A renormalized lower bound for the spin-½ XY chain with a field along z

Each site n ∈ ℤ has a spin Sₙ of length ½ (ħ = 1), and

H = Σₙ [SˣₙSˣₙ₊₁ + 0.75 SʸₙSʸₙ₊₁ − 0.5 Sᶻₙ].

Bound the ground-state energy per site, e, by consistent marginals that a matrix-product tensor compresses.

Bounds are rounded outwards (lower ones down, upper ones up). Gaps come from the printed numbers.

Turning every second spin by π about z makes the summand −SˣₙSˣₙ₊₁ − 0.75 SʸₙSʸₙ₊₁ − 0.5 Sᶻₙ, and all below is in that frame. Take the matrix-product state with A(↑) = [[8, 2], [−2, 4]] and A(↓) = [[−5, 3], [−3, 1]]. On the entries 11, 12, 22 of a symmetric M, its transfer map M → ΣAMAᵀ is [[89, 2, 13], [−1, 14, 11], [13, −22, 17]], with leading eigenvalue 91.25. Contracting with the left and right fixed points [[0.853, −0.010], [−0.010, 0.147]] and [[0.853, 0.010], [0.010, 0.147]] (shown rounded) gives ⟨SˣₙSˣₙ₊₁⟩ = 0.17248, ⟨SʸₙSʸₙ₊₁⟩ = 0.07309 and ⟨Sᶻₙ⟩ = 0.20816, so e ≤ −0.3313. Bond dimension χ = 32 gives e ≤ −0.33253. The best product state found has −0.31250, which puts the correlation energy at about 0.02003. Gaps to −0.33253, in brackets below, are fractions of that.

Minimizing the energy over density matrices of a window whose left and right marginals agree gives e ≥ −0.438 on 2 sites (527%), −0.378 on 3 (227%), −0.348 on 4 (77%), −0.3400 on 5 (37%), −0.3400 on 6 (37%), −0.3372 on 7 (23%) and −0.3350 on 8 (12%), the last in 9 s.

Beyond six sites, keep only ω = (1⊗W⊗1)ρ(1⊗W⊗1)ᵀ, of side 4χ², where W sends the inner spins to the product of their matrices: ↑↑ → [[60, 24], [−24, 12]], ↑↓ → [[−46, 26], [−2, −2]], ↓↑ → [[−46, 2], [−26, −2]], ↓↓ → [[16, −12], [12, −8]], and so on. If R and L multiply in one more spin's matrix on the right and on the left, the next length's ω′ ⪰ 0 has tr_right ω′ = (1⊗R)ω(1⊗R)ᵀ and tr_left ω′ = (L⊗1)ω(L⊗1)ᵀ. The state is also averaged over the rotation by π about z, which the six-site ρ must respect. The true state meets all these conditions whatever the tensor, so each entry below is a lower bound on e. A column ends when it stalls, closes the gap or reaches a preset length.

sites | side of ρ | the tensor above | a χ = 3 tensor with energy −0.33243 | a χ = 4 tensor with energy −0.33250
8 | 256 | −0.3352 (13%), 0.09 s | −0.3350 (12%), 0.3 s | −0.3350 (12%), 2 s
12 | 4096 | −0.3343 (8.8%), 0.1 s | −0.33338 (4.2%), 0.8 s | −0.33336 (4.1%), 9 s
16 | 65536 | −0.3343 (8.8%), 0.2 s | −0.33297 (2.2%), 1 s | −0.33290 (1.8%), 15 s
24 | 2²⁴ | −0.3343 (8.8%), 0.3 s | −0.33275 (1.1%), 3 s | −0.33264 (0.55%), 29 s
32 | 2³² | not run | −0.33274 (1.0%), 4 s | not run

Compression leaves a gap of 0.00011 at best in this table, 22 times smaller than the 0.00247 of eight full sites. A random χ = 2 tensor gives −0.3363 (19%) on 12 sites. Altogether −0.33264 ≤ e ≤ −0.33253. The lower bound comes from the table's entry for 24 sites and χ = 4, and the upper from the state with χ = 32, by separate certificates that are not printed.

uncertified mean, in the turned frame | optimum on 24 sites, χ = 4 | a trial state of large χ
SˣₙSˣₙ₊₁ | 0.1763 | 0.1771
SʸₙSʸₙ₊₁ | 0.0822 | 0.0809
Sᶻₙ | 0.1894 | 0.1895